Is there a gap in a qutrit chain with the move 02 ↔ 11 ↔ 20?

Each site of an infinite chain has the states |0⟩, |1⟩, |2⟩, and H = Σhᵢ, where hᵢ acts on 2 consecutive sites as 3P₁ + (1/2)P₂, with orthogonal projectors on
P₁: 2|02⟩ − |11⟩ + |20⟩
P₂: |01⟩
Bound Δ, the infimum of the positive spectrum over all finite defects and domain walls between zero-energy states.

All bounds are rounded outwards (lower ones down, upper ones up). The percentage width comes from the printed bounds, as does the percentage after “at least”, which is rounded down.

The moves conserve the count N(1) + 2N(2). Up to period 3, the repeating patterns on which no term acts are 0, 2, 12 and 122.

Upper bounds. H maps a finite defect in such patterns only to other shapes and positions of it, and any positive level among these is at least Δ (z is the Bloch phase per step, tried at ±1). A search of hundreds of defects for low levels gave these examples:
- …222 0 222… and …222 11 222… form a closed class, which travels in steps of 1. On it 2H = [[5+2z+2z⁻¹,−1−2z⁻¹], [−1−2z,1]]. At z = −1 there is 1 zero mode, and the next level is 1.
- …000 1 000… cannot move. On it H = 1/2.
- …000 2 000… and …000 11 000… form a closed class, which travels in steps of 1. On it 2H = [[5+2z+2z⁻¹,−2−z⁻¹], [−2−z,2]]. At z = −1 the lowest level is (3 − √5)/4 ≤ 0.190984.

On 3 sites, h₁+h₂ splits the strings on which it acts into connected classes:
001 (and 3 more with this spectrum): 1/2
002 011 020 110 200: [[4,−2,2,0,0], [−2,2,−1,0,0], [2,−1,5,−2,2], [0,0,−2,1,−1], [0,0,2,−1,1]]/2, characteristic polynomial x²(4x³ − 26x² + 43x − 13), eigenvalues 0 (×2), 0.388, 2.08, 4.04
021 102 111 120 201: [[4,0,−2,0,2], [0,4,−2,2,0], [−2,−2,2,−1,−1], [0,2,−1,1,0], [2,0,−1,0,2]]/2, characteristic polynomial x²(8x³ − 52x² + 92x − 29), eigenvalues 0 (×2), 0.400, 2.56, 3.54
022 112 202 211 220: [[4,−2,2,0,0], [−2,1,−1,0,0], [2,−1,5,−2,2], [0,0,−2,1,−1], [0,0,2,−1,1]]/2, eigenvalues 0 (×3), 2, 4

A short certificate, checked exactly, is M = 0.45{h₁,h₂} + 0.55{h₂,h₃} + {h₁,h₃} + ΣᵢΣ_P aᵢ(P) g(P) Pᵢ ≥ 0, where h = Σg(P) P:
projector | g | a₁, a₂, a₃ | g − Σa
P₁ | 3 | 0.6, 1.4, 0.9 | 0.1
P₂ | 1/2 | 0.11, 0.21, 0.08 | 0.1
The anticommutators have total weight 1 at each distance up to 2, as in H², and farther terms commute and have products ≥ 0. So the translates of M add up to at most H² − 0.1H, and Δ ≥ 0.1.

Lower bounds. Let εₘ be the least nonzero level of m consecutive terms with open ends. Terms more than 1 apart commute, so their products are ≥ 0, and ‖h‖ ≤ 3. Squaring the block and adding its translates, as Knabe did, then gives Δ ≥ (mεₘ − 3)/(m − 1), which no length below makes positive. More flexibly, a semidefinite program makes Σᵢⱼhᵢhⱼ/(m − |i − j|) − γΣhᵢ/m + Y⊗1 − 1⊗Y ≥ 0 on the block, where Y acts on the excited states of m − 1 terms, within each class of strings that they connect. Over all translates Y cancels and only distant products are missing, so H² ≥ γH and Δ ≥ γ.
m | largest matrix | εₘ ≥ | in the class of | unknowns in Y | γ | seconds
2 | 5 | 0.3878 | 002 | 2 | 0.0126 | 0.04
3 | 15 | 0.3075 | 0022 | 19 | 0.161 | 0.1
4 | 29 | 0.2734 | 00022 | 161 | 0.1888 | 0.3
5 | 87 | 0.2515 | 000022 | 1263 | 0.190982 | 1
6 | 181 | 0.2372 | 0000022 | – | not run | 0.3

What mattered at m = 5. Each version of that inequality is limited by a worst block state (uncertified), whose products at distance 0, 1, … add up to about the best γ, in units of its energy. With Y = 0 it has 16, 31, 32, 17, 4% of its energy on successive terms, whereas Y forces equal shares.
version | % of its energy in the leading parts of h | products by distance | γ
Y = 0 | P₂: 64, P₁: 36 | 1.4063, −1.3683, ≈0, ≈0, ≈0 | 0.0379
no products beyond distance 1 | P₂: 76, P₁: 24 | 1.087, −0.908 | 0.179
full | P₂: 72, P₁: 28 | 1.191, −1.000, ≈0, ≈0, ≈0 | 0.190982

So 0.190982 ≤ Δ ≤ 0.190984, a width of 0.0010% of the upper bound. The level ε₆ exceeds Δ by at least 24%.